Error bounds on the C6–Si1 π bond order in silabenzene

Silabenzene, C₅H₆Si, is the planar ring SiH–CH–CH–CH–CH–CH, numbered 1 to 6 in that order. The ring atoms lie on a circle in the yz plane, with z pointing from its centre to Si1 and numbers increasing from +z towards +y, and outside bonds are radial. Its bonds, and their symmetric copies, are Si1–C2 = 1.77, C2–C3 = 1.40, C3–C4 = 1.40, Si–H = 1.48 and C–H = 1.09 Å. Ĥ is the Coulomb Hamiltonian of 6 π electrons (44 more are frozen) in 6 orbitals: π₁² π₂² π₃² of Hartree–Fock (RHF) in cc-pVDZ, and the 3 virtual π combinations closest to the STO-3G space. Its rounded integrals define a finite-basis problem, not the continuum one. Energies are in mEh, with totals counted from E(RHF) = −481.729 Eh. The Fock levels are π₁ −470 (25% on C4), π₂ −344 (28% each on C2 and C6), π₃ −280 (33% on Si1), π₄ 207 (52% on Si1), π₅ 238 (28% each on C3 and C5) and π₆ 434 (25% on C4). Percentages are uncertified weights of orbitals on atoms and, below, of vectors in excitations i → a of the RHF determinant (only the largest are listed).

ψ is the lowest of 95 ¹A₁ states (in C₂v), and A is the C6–Si1 π bond order, ½(u†v + v†u) summed over spin, for their atomic p_x orbitals u and v, averaged over its C₂v images. Operators are projected on these states. Atomic orbitals are the valence STO-3G functions, projected on the active orbitals and Löwdin-orthogonalized. Enclose ⟨A⟩ in ψ from the means E, a and standard deviations σ, Δ of Ĥ, A in trial states φ: the normalized Møller–Plesset wavefunctions through a given order. A sharp floor under the second level may be used. Bounds are rounded outwards. Widths are taken from the printed bounds; other table entries, intermediate steps and diagnostics use unrounded values.

As an exception, ratios quoted in the text come from the printed numbers. Bounds on sin θ are rounded up, and the worst-case cos θ down.

The one-electron matrix of A has the rounded eigenvalues −0.354, 0 (×4), 0.354. Filling the unrounded ones from either end with 3 pairs gives A₋ = −0.71 ≤ A ≤ A₊ = 0.71. Shell by shell, RHF gives 2×0.0953 (π₁) + 2×0.2250 (π₃) ≈ 0.641. The determinant's Δ² = 2×0.0889² (π₁ → π₄) + 2×0.0514² (π₃ → π₄) + 2×0.0466² (π₃ → π₆) + … ≈ 0.160², and its σ² = 206² is 17% π₂ π₃ → π₄ π₅, 16% π₁ π₂ → π₅ π₆ and 14% π₂² → π₅². The second ¹A₁ level (82% π₃ → π₄), rounded down, is β = 263. A verified Cholesky factorization of Ĥ − β plus a rank-one term proves that only ψ lies below it (this step needs the whole matrix, and is not timed below).

Write ψ = φ cos θ + χ sin θ, with χ ⊥ φ. Any admixture of levels above β adds to the spread of φ's energy, so (Temple, Eckart) tan θ ≤ σ/(β − E), which for order 1 is 89.38/(263 + 45.0): at worst, sin θ = 0.2787 and cos θ = 0.9603. If B ⪰ 0 has mean b in φ, Cauchy–Schwarz gives ⟨B⟩ ≥ ⟨ψ|B|φ⟩²/b ≥ (b cos θ − Δ sin θ)²/b for a positive bracket (Weinhold). Here a = 0.631 and Δ = 0.1827. For B = A + 0.71 the bracket is 1.341×0.9603 − 0.1827×0.2787 = 1.237, so ⟨A⟩ ≥ −0.71 + 1.237²/1.341 ≈ 0.43. For B = 0.71 − A the bracket is 0.079×0.9603 − 0.1827×0.2787 = 0.025, which adds next to nothing to A₊.

The same steps for each trial state, with the milliseconds taken to find it, give:
φ | dimension | ms | E | σ | a | Δ | sin θ ≤ | lower | upper
RHF | 1 | <0.1 | 0.0 | 206 | 0.641 | 0.160 | 0.618 | −0.03 | A₊
order 1 | 31 | <0.1 | −45.0 | 89.4 | 0.631 | 0.183 | 0.279 | 0.43 | A₊
order 2 | 89 | <0.1 | −54.0 | 49.9 | 0.623 | 0.203 | 0.156 | 0.52 | 0.68
order 3 | 95 | <0.1 | −56.8 | 28.9 | 0.619 | 0.216 | 0.0902 | 0.569 | 0.654
order 4 | 95 | 0.1 | −57.7 | 16.6 | 0.615 | 0.223 | 0.0518 | 0.588 | 0.638
order 6 | 95 | 0.1 | −58.0 | 5.09 | 0.612 | 0.231 | 0.0159 | 0.604 | 0.620
order 8 | 95 | 0.2 | −58.0 | 1.36 | 0.6115 | 0.233 | 0.00423 | 0.6095 | 0.6136

The RHF value, 0.64061, is first excluded by order 4, and order 8 proves that correlation in this space lowers ⟨A⟩ by 0.0270 to 0.0312. The width at order 8 is 14% of 0.0293, the distance from RHF's 0.6406 to the uncertified true 0.6113.

Diagonalization (uncertified) gives E₀ = −58.05 and ⟨A⟩ = 0.61131, and locates the slack. For some of the trial states, the table compares the bound on sin θ that an exact E₀ would allow with the true value, and then shows what the error χ is made of and how much it changes ⟨A⟩:
φ | E − E₀ | Eckart's √((E − E₀)/(β − E₀)) | true sin θ | χ | unsigned cosine of χ and (A − a)φ | linear term, sin 2θ ⟨χ, Aφ⟩ | ⟨A⟩ − a
order 1 | 13 | 0.21 | 0.15 | 82% doubles | 0.18 | −0.0097 | −0.020
order 2 | 4.1 | 0.12 | 0.087 | 74% doubles | 0.25 | −0.0088 | −0.012
order 3 | 1.3 | 0.064 | 0.048 | 68% doubles | 0.29 | −0.0061 | −0.0072
order 4 | 0.39 | 0.036 | 0.026 | 64% doubles | 0.32 | −0.0038 | −0.0041
order 6 | 0.031 | 0.0098 | 0.0069 | 54% doubles | 0.35 | −0.0011 | −0.0011

At order 2, the bound on sin θ is 1.8 times the truth: it allows for an error only 321 above E₀, while the root-mean-square excitation is 577. For order 2, (A − a)φ is 56% singles and χ mainly doubles, and taking the two as parallel overstates the linear term 4.0-fold.

With order 8's sin θ ≤ 0.00423, the same quantity at some other places (* averaged over equivalent places) is bounded too:
place | range | RHF | a | Δ | lower | upper
C2–C3* | [−1, 1] | 0.6925 | 0.6566 | 0.297 | 0.6540 | 0.6592
C3–C4* | [−0.71, 0.71] | 0.6489 | 0.6176 | 0.230 | 0.6156 | 0.6196

This proves the order C6–Si1 < C3–C4 < C2–C3.